Bottom of the lowest band, from local energies, in a face-centred orthorhombic lattice with space group F222

A particle in the infinite continuum has H = −∇² + V, where

V = 3 C₁ − 2.5 C₂
C₁ = cos x cos y cos z
C₂ = sin x sin y sin z

The coordinates are the phases bᵢ·r of the conventional cell's reciprocal basis, so ∇² = ∂x² + 1.5∂y² + 0.5∂z², with energies in units of ħ²b₁²/2m. Reciprocal vectors G = (h, j, l) have integer entries that are all even or all odd, and |G|² = h² + 1.5j² + 0.5l². Bound the least energy E₀, which is measured from V's mean.

Bounds are rounded outwards (lower ones down, upper ones up). Percentages come from the printed numbers.

Term by term V ≥ −(3×1 + 2.5×1) = −5.5, and subdividing the cell proves V ≥ v = −3.01. To improve on E₀ ≥ −3.01, write H = (∇ + ∇S)†·(∇ + ∇S) + ε, with S real and periodic. Here ε = V + ∇²S − |∇S|² is the local energy of exp(−S). The first term is nonnegative and annihilates exp(−S), so min ε ≤ E₀ ≤ max ε (Barta).

Build S from C₁ and C₂. Each symmetrized wave C below has −∇²C = tC, so its coefficient in ∇Cᵢ·∇Cⱼ is that in CᵢCⱼ times (tᵢ + tⱼ − t)/2.

wave | t | size at most
C₁ | 3 | 1
C₂ | 3 | 1
C₃ = cos 2z | 2 | 1
C₄ = cos 2x | 4 | 1
C₅ = cos 2x cos 2z | 6 | 1
C₆ = cos 2y | 6 | 1
C₇ = cos 2y cos 2z | 8 | 1
C₈ = cos 2x cos 2y | 10 | 1
C₉ = cos 2x cos 2y cos 2z | 12 | 1
C₁₀ = sin 2x sin 2y sin 2z | 12 | 1

C₁² = 1/8 + (1/8) C₃ + (1/8) C₄ + (1/8) C₅ + (1/8) C₆ + (1/8) C₇ + (1/8) C₈ + (1/8) C₉, so |∇C₁|² = 3/8 + (1/4) C₃ + (1/8) C₄ − (1/8) C₇ − (1/4) C₈ − (3/8) C₉
C₁C₂ = (1/8) C₁₀, so ∇C₁·∇C₂ = −(3/8) C₁₀
C₂² = 1/8 − (1/8) C₃ − (1/8) C₄ + (1/8) C₅ − (1/8) C₆ + (1/8) C₇ + (1/8) C₈ − (1/8) C₉, so |∇C₂|² = 3/8 − (1/4) C₃ − (1/8) C₄ − (1/8) C₇ − (1/4) C₈ + (3/8) C₉

For S = s₁C₁ + s₂C₂, ε has mean −0.375 s₁² − 0.375 s₂², and its terms include C₁ times 3 − 3 s₁ and C₂ times −2.5 − 3 s₂.

The coefficients 1 and −5/6 would make ∇²S cancel V. Tuned for a term-by-term estimate, S = 0.83 C₁ − 0.83 C₂ gives
ε = −0.516675 + 0.51 C₁ − 0.01 C₂ + 0.172225 C₇ + 0.34445 C₈ − 0.516675 C₁₀.
The waves add up to at most 1.5534 in size, so E₀ ≥ −2.071.

Tuned for the true minimum, S = 0.72 C₁ − 0.57 C₂ gives
ε = −0.3162375 + 0.84 C₁ − 0.79 C₂ − 0.048375 C₃ − 0.0241875 C₄ + 0.1054125 C₇ + 0.210825 C₈ + 0.0725625 C₉ − 0.3078 C₁₀.
Subdivision proves −1.005 ≤ ε ≤ 0.85 everywhere.

Since min ε is concave in S, it can be maximized numerically, and then proved by subdivision. The listed waves join S in order of their terms' sizes in the last ε above. The shortfall is measured from the upper end of −0.57033 ≤ E₀ ≤ −0.57032, which Ritz's method and a Schur complement give in 627 fully symmetric functions (the ground state is positive, so it has that symmetry).

waves in S | rounded coefficients of C₁, C₂ | E₀ ≥ | relative shortfall | time
C₁ and C₂ | 0.73, −0.56 | −1.005 | 76% | 58 ms
+ C₈, C₁₀ | 0.84, −0.68 | −0.800 | 40% | 0.1 s
+ C₃, C₇, C₉ | 0.89, −0.70 | −0.684 | 20% | 0.9 s
+ C₄, C₅, C₆ | 0.90, −0.70 | −0.650 | 14% | 3.1 s
+ 10 more from the previous row's ε | 0.94, −0.74 | −0.594 | 4.2% | 0.7 s
+ 20 more from the previous row's ε | 0.95, −0.76 | −0.5767 | 1.1% | 1.4 s

Add one wave to C₁ and C₂ and optimize again, for six of the eight others. C₃ with a rounded coefficient of −0.057 gives E₀ ≥ −0.899 (removing 24% of the shortfall), C₄ with −0.026 gives −0.910 (22%), C₇ with 0.015 gives −0.907 (23%), C₈ with 0.017 gives −0.880 (29%) and C₉ with 0.014 gives −0.886 (27%). C₁₀ removes little or nothing.

Second-order perturbation theory gives −3²×(1/8)/3 − 2.5²×(1/8)/3 ≈ −0.6354, which is provably too low, by about 11% of |E₀|.